A two-electron GaN quantum dot in a magnetic field

Two electrons move in a continuous plane with ħω₀ = 3 meV of parabolic confinement and a perpendicular field of 9 T. GaN is modelled by one band with m* = 0.2, dielectric constant 9.5 and |g*| = 2, taking 1 hartree = 27211.4 meV and μ_B = 0.057884 meV/T as exact. Is the ground state a singlet or a triplet?

Bounds on ε, on energies and on the fields at which levels change order are rounded outwards (lower ones down, upper ones up). Percentages come from the printed bounds.

In meV, ½ħω_c = 0.057884 × 9/0.2 = 2.60478, ħω = √(3² + 2.60478²) = 3.97302, and the effective hartree is 27211.4 × 0.2/9.5² = 60.3023. So the relative motion is p² + r²/4 + λ/r with λ = √(60.3023/3.97302) = 3.89589. If λ/r raises its lowest level of angular momentum m by ε, the energy is 3.97302(2 + m + ε) − 2.60478m, less 2 × 0.057884 × 9 = 1.0419 for the triplets of odd m. Only m ≥ 0 can win.

In the free state, Bazley gives ε ≥ min(λ/⟨r⟩, 2), and first order ε ≤ λ⟨r⟩/(2m + 1). The tangent 1/r ≥ 3/2a − r²/2a³ leaves an oscillator.
m | ⟨r⟩ | Bazley | a | tangent | first order
0 | √(π/2) | 2.000 | 2.1 | 2.7828 + 1(√0.1586 − 1), so 2.181 | 4.883
1 | (3/2)√(π/2) | 2.000 | 2.4 | 2.4349 + 2(√0.4364 − 1), so 1.756 | 2.442
2 | (15/8)√(π/2) | 1.657 | 2.8 | 2.0871 + 3(√0.6451 − 1), so 1.496 | 1.832
3 | (35/16)√(π/2) | 1.421 | 3.1 | 1.8851 + 4(√0.7385 − 1), so 1.322 | 1.526

Now let f be that state times n powers of r. Rayleigh–Ritz gives upper bounds, and the inner projection λ/r ≥ λ|g⟩⟨g|r|g⟩⁻¹⟨g|, on the functions g = (free Hamiltonian − energy)f, gives lower ones.
m | at λ = 0 | simple bounds | n = 8
0 | 7.946 | [16.611, 27.347] | [19.04982, 19.04983]
1 | 8.272 | [16.218, 17.975] | [16.50243, 16.50244]
2 | 10.683 | [17.265, 17.962] | [17.38043, 17.38044]
3 | 11.009 | [16.654, 17.072] | [16.76825, 16.76826]
The tangent at a = 3.4 puts m = 4 above 17.128 even with the Zeeman term, and rises by about 0.95 for each further m. So the ground state is the m = 1 triplet, with the m = 2 singlet 0.87799 to 0.87801 meV higher. Of the listed m, the simple bounds would leave m = 0, 1 and 3 open.

The first five m have these energies at other fields, where a higher m may lie lower.
B (T) | ħω | λ | m = 0 | m = 1 | m = 2 | m = 3 | m = 4
0 | √(9 + 0²) = 3.000 | 4.483 | [15.259, 15.260] | [16.014, 16.015] | [17.756, 17.757] | [19.969, 19.970] | [22.425, 22.426]
2.25 | √(9 + 0.6512²) = 3.070 | 4.432 | [15.538, 15.539] | [15.405, 15.406] | [16.806, 16.807] | [18.165, 18.166] | [20.293, 20.294]
4.5 | √(9 + 1.3024²) = 3.2705 | 4.294 | [16.332, 16.333] | [15.357, 15.358] | [16.509, 16.510] | [17.124, 17.125] | [19.041, 19.042]
13.5 | √(9 + 3.907²) = 4.926 | 3.499 | [22.605, 22.606] | [18.599, 18.600] | [19.404, 19.405] | [17.790, 17.791] | [19.647, 19.648]
18 | √(9 + 5.210²) = 6.012 | 3.167 | [26.514, 26.515] | [21.128, 21.129] | [21.983, 21.984] | [19.494, 19.495] | [21.568, 21.569]
27 | √(9 + 7.814²) = 8.370 | 2.684 | [34.640, 34.641] | [26.651, 26.652] | [27.808, 27.809] | [23.770, 23.771] | [26.475, 26.476]

These selected pairs of levels provably change order:
m | n | between (T) | width/upper end | time
0 and 1 | 2 | not resolved | – | –
0 and 1 | 3 | 1.868 and 1.935 | 3.5% | 0.26 s
0 and 1 | 4 | 1.90559 and 1.90561 | 0.0010% | 0.22 s
1 and 3 | 8 | 9.99219 and 9.99220 | 0.00010% | 0.25 s